Density-matrix bounds for KSH as the K–S bond stretches, (6e, 7o)

The model geometry is Cs, with these bond lengths in Å: K–S 2.82; S–H 1.35. Angle: H–S–K 96°. From there K–S is set to r = 2.4, 2.82, 3.4, 4.1, 4.8, 5.6 and 7.1 Å, the pieces moving rigidly. At each point H is the Coulomb Hamiltonian of 6 electrons in the 7 natural orbitals of a ¹A′ CASSCF/def2-SVP solution, with 15 inner orbitals (12 a′, 3 a″) kept full. This finite model is defined by its integrals in double precision, and its lower bounds say nothing about the continuum.

Orbitals at 2.82 Å (Cs labels; main atomic weights; outer means beyond the valence shells):
1 (a″): S 3pπ
2 (a′): σ(K–S, S–H); S 3p 77%, H 1s 18%
3 (a′): on S; S 3p 71%, S 3s 18%
4 (a′): σ*(S–H); H 1s 36%, S 3p 35%, non-valence 21%
5 (a″), 6 (a′), 7 (a′): outer S d

E(r) is H's lowest singlet eigenvalue, in millihartree (mEh) from −997.099 hartree. The correlation energy will mean its depth below the restricted Hartree–Fock solution of H that is reached from Φ, the closed-shell determinant of these orbitals with most weight in that state. How do the lower bounds hold up along this path, and do MP2 or coupled cluster fall below them?

Energy bounds are rounded outwards (lower ones down, upper ones up), and MP2, CCSD and CCSD(T) energies towards E. The bounds' gaps, and the percentages that follow, come from the printed numbers.

⟨H⟩ is linear in the one- and two-electron density matrices (the moments), so its minimum under conditions that every state obeys is a lower bound, here certified in interval arithmetic. The minimizing moments are called the optimum. With annihilators a, occupations n = a†a and their total N, ⟨B†B⟩ ≥ 0 for any linear combination B of monomials aa (D), a†a† (Q) or a†a (G). For aaa (T1) or a†aa (T2), the three-electron terms cancel in ⟨B†B + BB†⟩ ≥ 0. The moments are spin-invariant, and obey the sum rules ⟨X(N − 6)⟩ = ⟨XS_z⟩ = 0 for X = 1 or a†a.

Full CI gives the trial state Ψ (¹A′), which is numerically exact, so the gaps below are the lower bounds' own slack.
r | natural occupations | weight of Φ | correlation energy | E ≤
2.4 Å | 1.98 1.98 1.97 0.03 0.02 0.01 0.01 | 0.97 | 60.6 | −28.140
2.82 Å | 1.98 1.98 1.97 0.03 0.01 0.01 0.01 | 0.97 | 59.2 | −59.371
3.4 Å | 1.98 1.98 1.97 0.03 0.01 0.01 0.01 | 0.97 | 58.1 | −46.110
4.1 Å | 1.98 1.98 1.97 0.03 0.02 0.01 0.01 | 0.97 | 57.1 | −16.492
4.8 Å | 1.98 1.98 1.97 0.03 0.01 0.01 0.01 | 0.97 | 56.4 | 10.838
5.6 Å | 1.98 1.98 1.97 0.03 0.01 0.01 0.01 | 0.97 | 56.1 | 35.431
7.1 Å | 1.98 1.98 1.97 0.03 0.01 0.01 0.01 | 0.97 | 56.1 | 62.186

Lower bounds, with each gap as a share of the correlation energy:
r | DQ | DQG | DQG+T1 | DQG+T1+T2
2.4 Å | −248 (363%) | −38.33 (17%) | −30.68 (4.2%) | −28.272 (0.22%)
2.82 Å | −274 (363%) | −69.52 (17%) | −61.92 (4.3%) | −59.493 (0.21%)
3.4 Å | −255 (360%) | −56.21 (17%) | −48.64 (4.4%) | −46.224 (0.20%)
4.1 Å | −220 (356%) | −26.54 (18%) | −19.08 (4.5%) | −16.599 (0.19%)
4.8 Å | −188.1 (353%) | 0.92 (18%) | 8.24 (4.6%) | 10.734 (0.18%)
5.6 Å | −161.9 (352%) | 25.79 (17%) | 32.89 (4.5%) | 35.327 (0.19%)
7.1 Å | −135.4 (352%) | 52.80 (17%) | 59.71 (4.4%) | 62.075 (0.20%)
mean seconds | 0.06 | 0.1 | 0.3 | 1.9

Next is the DQG optimum, uncertified. An eigenvalue is the least value of a condition's mean square over B with coefficients of norm 1 (– if above −10⁻⁵).
r | DQG gap | largest difference from Ψ's occupations | T1 eigenvalue | T2 eigenvalue | gap closed by T1
2.4 Å | 10.19 | 0.0067 | −0.0067 | −0.011 | 75%
2.82 Å | 10.149 | 0.0065 | −0.0066 | −0.010 | 75%
3.4 Å | 10.10 | 0.0061 | −0.0061 | −0.0091 | 75%
4.1 Å | 10.048 | 0.0058 | −0.0056 | −0.0084 | 74%
4.8 Å | 9.918 | 0.0055 | −0.0055 | −0.0082 | 74%
5.6 Å | 9.641 | 0.0054 | −0.0057 | −0.0082 | 74%
7.1 Å | 9.386 | 0.0053 | −0.0057 | −0.0084 | 74%

At 2.4 Å, where the DQG gap is largest in mEh, Ψ has the leading weights |2220000⟩ 0.965, |2022000⟩ 0.0048, |2111010⟩ 0.0029 (digits are occupations of that point's natural orbitals, in order). The DQG optimum violates T1, for example on orbitals 1 [S 3pπ], 2 [σ(S–H)], 4 [σ*(S–H)] and 7 [outer S d]. Take B₁ = a₄↑a₂↑a₁↑ and B₂ = a₇↑a₂↑a₁↑ (braces are anticommutators).
rounded mean of | Ψ | DQG
{B₁†, B₁} = n₁↑n₂↑n₄↑ + (1−n₁↑)(1−n₂↑)(1−n₄↑) = 1 − n₁↑ − n₂↑ − n₄↑ + n₁↑n₂↑ + n₁↑n₄↑ + n₂↑n₄↑ | 0.0049 | 0.0049
{B₂†, B₂} = n₁↑n₂↑n₇↑ + (1−n₁↑)(1−n₂↑)(1−n₇↑) | 0.0010 | 0.0008
{B₁†, B₂} = [n₁↑n₂↑ − (1−n₁↑)(1−n₂↑)]a†₄↑a₇↑ = −(1 − n₁↑ − n₂↑)a†₄↑a₇↑ | 0.0016 | 0.0035
In the last column the cross term's size exceeds the Cauchy–Schwarz limit √(0.0049×0.0008) = 0.0020. For B = B₁ − 2B₂, ⟨B†B + BB†⟩ = 0.0049 + 4×0.0008 − 4×0.0035 = −0.0059, against 0.0025 in Ψ. Alone, this 2×2 block gives E ≥ −38.20, closing 1.3% of the gap.

That optimum also violates T2, for example on orbitals 1 [S 3pπ], 3 [on S], 4 [σ*(S–H)] and 5, 7 [outer S d]. Take B₁ = a†₄↓a₃↑a₁↑, B₂ = a†₃↓a₇↑a₁↑ and B₃ = a†₁↓a₅↑a₁↑.
rounded mean of | Ψ | DQG
{B₁†, B₁} = n₁↑n₃↑(1−n₄↓) + (1−n₁↑)(1−n₃↑)n₄↓ = n₄↓ + n₁↑n₃↑ − n₁↑n₄↓ − n₃↑n₄↓ | 0.9708 | 0.9739
{B₂†, B₂} = n₁↑(1−n₃↓)n₇↑ + (1−n₁↑)n₃↓(1−n₇↑) | 0.0065 | 0.0053
{B₃†, B₃} = n₁↑(1−n₁↓)n₅↑ + (1−n₁↑)n₁↓(1−n₅↑) | 0.0020 | 0.0007
{B₁†, B₂} = [n₁↑ + (1−n₁↑)]a†₃↑a†₃↓a₇↑a₄↓ = a†₃↑a†₃↓a₇↑a₄↓ | 0.0198 | 0.0233
{B₁†, B₃} = −[n₁↑ + (1−n₁↑)]a†₁↓a†₃↑a₅↑a₄↓ = −a†₁↓a†₃↑a₅↑a₄↓ | −0.0193 | −0.0288
{B₂†, B₃} = −[n₁↑ + (1−n₁↑)]a†₁↓a†₇↑a₅↑a₃↓ = −a†₁↓a†₇↑a₅↑a₃↓ | 0.0005 | 0.0013
For B = B₁ − 6B₂ + 18B₃, the last column gives ⟨B†B + BB†⟩ = 0.9739 + 36×0.0053 + 324×0.0007 − 12×0.0233 − 36×0.0288 − 216×0.0013 = −0.2057, against 0.8124 in Ψ. Alone, this 3×3 block gives E ≥ −38.26, closing 0.7% of the gap.

At 2.82 Å, Ψ has the leading weights |2220000⟩ 0.966, |2202000⟩ 0.0040, |2022000⟩ 0.0033. The DQG optimum violates T1, for example on orbitals 1 [S 3pπ], 2 [σ(K–S, S–H)], 4 [σ*(S–H)] and 5, 7 [outer S d]. Take B₁ = a₇↑a₅↑a₁↑ and B₂ = a₇↑a₄↑a₂↑.
rounded mean of | Ψ | DQG
{B₁†, B₁} = n₁↑n₅↑n₇↑ + (1−n₁↑)(1−n₅↑)(1−n₇↑) = 1 − n₁↑ − n₅↑ − n₇↑ + n₁↑n₅↑ + n₁↑n₇↑ + n₅↑n₇↑ | 0.0025 | 0.0015
{B₂†, B₂} = n₂↑n₄↑n₇↑ + (1−n₂↑)(1−n₄↑)(1−n₇↑) | 0.0016 | −0.0002
{B₁†, B₂} = [n₇↑ + (1−n₇↑)]a†₁↑a†₅↑a₄↑a₂↑ = a†₁↑a†₅↑a₄↑a₂↑ | −0.0011 | −0.0024
The last column's −0.0002 for B₂ is already impossible, and the cross term makes it worse. For B = B₁ + B₂, ⟨B†B + BB†⟩ = 0.0015 − 0.0002 − 2×0.0024 = −0.0035, against 0.0019 in Ψ. Alone, this 2×2 block gives E ≥ −69.17, closing 3.4% of the gap.

That optimum also violates T2, for example on orbitals 1 [S 3pπ], 2 [σ(K–S, S–H)], 4 [σ*(S–H)] and 5 [outer S d]. Take B₁ = a†₁↓a₄↑a₂↑ and B₂ = a†₁↓a₅↑a₁↑.
rounded mean of | Ψ | DQG
{B₁†, B₁} = (1−n₁↓)n₂↑n₄↑ + n₁↓(1−n₂↑)(1−n₄↑) = n₁↓ − n₁↓n₂↑ − n₁↓n₄↑ + n₂↑n₄↑ | 0.0052 | 0.0037
{B₂†, B₂} = n₁↑(1−n₁↓)n₅↑ + (1−n₁↑)n₁↓(1−n₅↑) | 0.0018 | 0.0004
{B₁†, B₂} = [(1−n₁↓) + n₁↓]a†₂↑a†₄↑a₅↑a₁↑ = a†₂↑a†₄↑a₅↑a₁↑ | −0.0011 | −0.0024
In the last column the cross term's size exceeds the Cauchy–Schwarz limit √(0.0037×0.0004) = 0.0012. For B = B₁ + 2B₂, ⟨B†B + BB†⟩ = 0.0037 + 4×0.0004 − 4×0.0024 = −0.0043, against 0.0080 in Ψ. Alone, this 2×2 block gives E ≥ −69.47, closing 0.5% of the gap.

At 7.1 Å, Ψ has the leading weights |2220000⟩ 0.969, |2202000⟩ 0.0059, |2111001⟩ 0.0023. The DQG optimum violates T1, for example on orbitals 2 [σ(K–S)], 3 [on S], 4 [σ*(S–H)] and 7 [outer S d]. Take B₁ = a₇↑a₄↑a₂↑ and B₂ = a₇↑a₄↑a₃↑.
rounded mean of | Ψ | DQG
{B₁†, B₁} = n₂↑n₄↑n₇↑ + (1−n₂↑)(1−n₄↑)(1−n₇↑) = 1 − n₂↑ − n₄↑ − n₇↑ + n₂↑n₄↑ + n₂↑n₇↑ + n₄↑n₇↑ | 0.0033 | 0.0026
{B₂†, B₂} = n₃↑n₄↑n₇↑ + (1−n₃↑)(1−n₄↑)(1−n₇↑) | 0.0032 | 0.0024
{B₁†, B₂} = [n₄↑n₇↑ − (1−n₄↑)(1−n₇↑)]a†₂↑a₃↑ = −(1 − n₄↑ − n₇↑)a†₂↑a₃↑ | 0.0027 | 0.0038
In the last column the cross term's size exceeds the Cauchy–Schwarz limit √(0.0026×0.0024) = 0.0025. For B = B₁ − B₂, ⟨B†B + BB†⟩ = 0.0026 + 0.0024 − 2×0.0038 = −0.0026, against 0.0011 in Ψ. Alone, this 2×2 block, the better of two tried, gives E ≥ 53.02, closing 2.3% of the gap.

MP2, CCSD (iterated from the CISD amplitudes) and CCSD(T) are floating-point values for the same H, on the restricted Hartree–Fock solution that Φ relaxes to.
r | HOMO–LUMO gap (hartree) | MP2 | CCSD | CCSD(T)
2.4 Å | 0.75 | −17.5 | −27.93 | −28.042
2.82 Å | 0.75 | −49.0 | −59.14 | −59.277
3.4 Å | 0.74 | −36.0 | −45.87 | −46.019
4.1 Å | 0.74 | −6.5 | −16.25 | −16.405
4.8 Å | 0.74 | 20.6 | 11.08 | 10.921
5.6 Å | 0.75 | 45.1 | 35.66 | 35.511
7.1 Å | 0.74 | 71.7 | 62.40 | 62.264
All the values shown lie above the upper bounds, and so above E.

One point's lower bound and another's upper bound enclose E(7.1 Å) − E(2.82 Å), which the trial energies put at 121.557.
conditions | at least | at most | width over that
DQG | 52.80 − (−59.371) = 112.171 | 62.186 − (−69.52) = 131.706 | 16%
DQG+T1 | 59.71 − (−59.371) = 119.081 | 62.186 − (−61.92) = 124.106 | 4.1%
DQG+T1+T2 | 62.075 − (−59.371) = 121.446 | 62.186 − (−59.493) = 121.679 | 0.19%
DQG proves that 2.82 Å is the lowest of these points in this orbital space, whereas DQ cannot rule out 2.4 Å, 3.4 Å, 4.1 Å, 4.8 Å, 5.6 Å or 7.1 Å.